Casimir bounds for Fe₁₃ as a ring of 13 with third-neighbour bonds

All 13 sites are Fe³⁺ (s = 5/2). H = Σ J Sᵢ·Sⱼ over 26 bonds (model values, cm⁻¹):
J = 20 on 1–2, 1–13, 2–3, 3–4, 4–5, 5–6, 6–7, 7–8, 8–9, 9–10, 10–11, 11–12, 12–13
J = 10 on 1–4, 1–11, 2–5, 2–12, 3–6, 3–13, 4–7, 5–8, 6–9, 7–10, 8–11, 9–12, 10–13
Bound E₀, the lowest of its 1.3×10¹⁰ energies, by splitting H into solvable pieces.

Bounds, including those in the coupled state's steps, are rounded outwards (lower ones down, upper ones up). Gaps, the slack and its shares come from the printed numbers.

If H is a sum of pieces, E₀ is at least the sum of their lowest eigenvalues. S(A) sums the spins on the sites A, so S(A)² = Σ s(s+1) + 2Σ Sᵢ·Sⱼ. Two such spins of sizes a and b, coupled to c (written a ⊗ b → c), have S(A)·S(B) = [c(c+1) − a(a+1) − b(b+1)]/2. Images are under the 26 symmetries generated by (2 13)(3 12)(4 11)(5 10)(6 9)(7 8) and (1 2 3 4 5 6 7 8 9 10 11 12 13).

Minimizing each bond, E₀ ≥ −13×20×(5/2)×(5/2 + 1) − 13×10×(5/2)×(5/2 + 1) = −3412.5. That would need S₁·S(2,4,11,13) = −4×8.75 = −35, below its minimum −27.5.

A star is a site with some of its neighbours. A linear program shares the couplings among stars:
  5 S₁·S(2,4,13) ≥ −5×(5/2)×(15/2 + 1) = −106.25 [26 images]
Pairs in several pieces get their full J: 4×5 = 20 on 1–2; 2×5 = 10 on 1–4 (and pairs equivalent by symmetry). So E₀ ≥ −26×106.25 = −2762.5. Bicliques such as S(1,3)·S(2,4,13) gain nothing.

S(A)², S(B)² and S(A)·S(B) commute, so mixed pieces are solvable too, bonded or not:
  −0.35 S₁·S(3,4,5,7,8) + 0.15 S(3,4,5,7,8)² is least at 5/2 ⊗ 5/2 → 5: −0.35×6.25 + 0.15×8.75 = −0.875 [26 images]
  −0.15 S(1,2,3)·S(5,7,8) + 0.1 S(1,2,3)² + 0.05 S(5,7,8)² is least at 1/2 ⊗ 1/2 → 1: −0.15×0.25 + 0.1×0.75 + 0.05×0.75 = 0.075 [26 images]
  6.35 S₁·S(2,4,11,13) + 0.8 S(2,4,11,13)² is least at 5/2 ⊗ 9 → 13/2: 6.35×(−25) + 0.8×90 = −86.75 [13 images]
  −1.55 S(1,7)·S(3,4,5) + 0.35 S(1,7)² + 1.1 S(3,4,5)² is least at 5 ⊗ 7/2 → 17/2: −1.55×17.5 + 0.35×30 + 1.1×15.75 = 0.7 [13 images]
  0.05 S₁·S(2,13) − 2.35 S(2,13)² is least at 5/2 ⊗ 5 → 5/2: 0.05×(−15) − 2.35×30 = −71.25 [13 images]
Pairs in several pieces get their full J: 2×6.35 + 2×2.2 + 6×0.3 + 4×0.2 + 2×0.1 + 2×0.05 = 20 on 1–2; 2.2 + 3×1.6 + 4×0.3 + 2×0.2 + 2×0.1 − 2×0.15 − 2×0.35 − 2×1.55 − 4.7 = 0 on 1–3; 2×6.35 + 4×0.3 + 2×0.1 − 2×0.15 − 2×0.35 − 2×1.55 = 10 on 1–4; 2×1.6 + 4×0.3 − 4×0.15 − 2×0.35 − 2×1.55 = 0 on 1–5; 2×0.3 − 4×0.15 = 0 on 1–6; 1.6 + 0.7 − 6×0.15 − 4×0.35 = 0 on 1–7 (and pairs equivalent by symmetry). Subtract the squares' s(s+1) terms, 63.7×8.75 = 557.375. So E₀ ≥ −26×0.875 + 26×0.075 − 13×86.75 + 13×0.7 − 13×71.25 − 557.375 = −2623.075.

Any state's mean energy bounds E₀ from above. A collinear state with 2, 4, 6, 8, 10, 12 down frustrates 1–11, 1–13, 2–12, 3–13 and gives −12×125 − 10×62.5 + 3×62.5 + 125 = −1812.5. In a coupled state Sᵢ acts as gᵢS(A) (projection theorem), with g = 1 at first. Joining A to B adds the energy K times the product S(A)·S(B), where K = Σ J gᵢgⱼ over the bonds between them:
  Align S(1,10,12) to 15/2: g = 1/3.
  Align S(3,5,7,9) to 10: g = 1/4.
  Align S(4,6,8) to 15/2: g = 1/3.
  Align S(11,13) to 5: g = 1/2.
  S(3,5,7,9) with S(4,6,8), 10 ⊗ 15/2 → 5/2: product (8.75 − 110 − 63.75)/2 = −82.5, K = 6×20×(1/4)×(1/3) + 4×10×(1/4)×(1/3) = 40/3, energy −1100; g scales by (110 − 82.5)/8.75 = 22/7 and −15/7.
  S(1,10,12) with S(11,13), 15/2 ⊗ 5 → 5/2: product (8.75 − 63.75 − 30)/2 = −42.5, K = 2×10×(1/3)×(1/2) + 4×20×(1/3)×(1/2) = 50/3, energy −2125/3; g scales by (63.75 − 42.5)/8.75 = 17/7 and −10/7.
  S(1,10,11,12,13) with S(3…9), 5/2 ⊗ 5/2 → 3: product (12 − 8.75 − 8.75)/2 = −2.75, K = 10×(−5/7)×(17/21) + 2×10×(11/14)×(17/21) + 20×(11/14)×(17/21) + 10×(−5/7)×(−5/7) + 10×(−5/7)×(11/14) = 2815/147, energy < −52.6; g scales by 1/2 and 1/2.
  S(1,3…13) with S₂, 3 ⊗ 5/2 → 1/2: product (0.75 − 12 − 8.75)/2 = −10, K = 20×(17/42) + 20×(11/28) + 10×(11/28) + 10×(17/42) = 335/14, energy −1675/7.
So E₀ ≤ −1100 − 2125/3 − 52.6 − 1675/7 < −2100.2, with S = 1/2.

method | certified E₀ | relative gap to −2431.0
26 bonds | ≥ −3412.5 | 40%
+ 143 stars | ≥ −2762.5 | 14%
+ 39 bicliques | ≥ −2762.5 | 14%
91 pieces as above | ≥ −2623.1 | 7.9%
best mixed pieces found on pairs, ≤ 6 connected sites, stars or bicliques (0.1 s) | ≥ −2615.8 | 7.6%
SDP, ⟨O†O⟩ ≥ 0 for O linear in the spins (6 moments, <0.1 s) | ≥ −3060.4 | 26%
SDP, O quadratic (153 moments, 0.3 s) | ≥ −2455.5 | 1.0%
collinear | ≤ −1812.5 | 25%
coupled | ≤ −2100.2 | 14%
matrix-product state (80 multiplets kept, S = 1/2, 5 s) | ≤ −2431.0 | 0

Uncertified ⟨Sᵢ·Sⱼ⟩, averaged over images, in the matrix-product state (coupled state in brackets): −6.92 (−6.10) on 1–2, −4.87 (−3.95) on 1–4. The last split's slack, −2431 + 2623.075 = 192.075, divides among its pieces by how far their means in that state (from unrounded correlations) exceed their minima:
piece | mean | minimum | share with images
−1.55 S(1,7)·S(3,4,5) + 0.35 S(1,7)² + 1.1 S(3,4,5)² | 4.7 | 0.7 | 27%
0.05 S₁·S(2,13) − 2.35 S(2,13)² | −67.5 | −71.25 | 25%
6.35 S₁·S(2,4,11,13) + 0.8 S(2,4,11,13)² | −83.46 | −86.75 | 22%
−0.35 S₁·S(3,4,5,7,8) + 0.15 S(3,4,5,7,8)² | 0.2 | −0.875 | 15%
−0.15 S(1,2,3)·S(5,7,8) + 0.1 S(1,2,3)² + 0.05 S(5,7,8)² | 0.84 | 0.075 | 10%
Rounding makes the shares total 99%.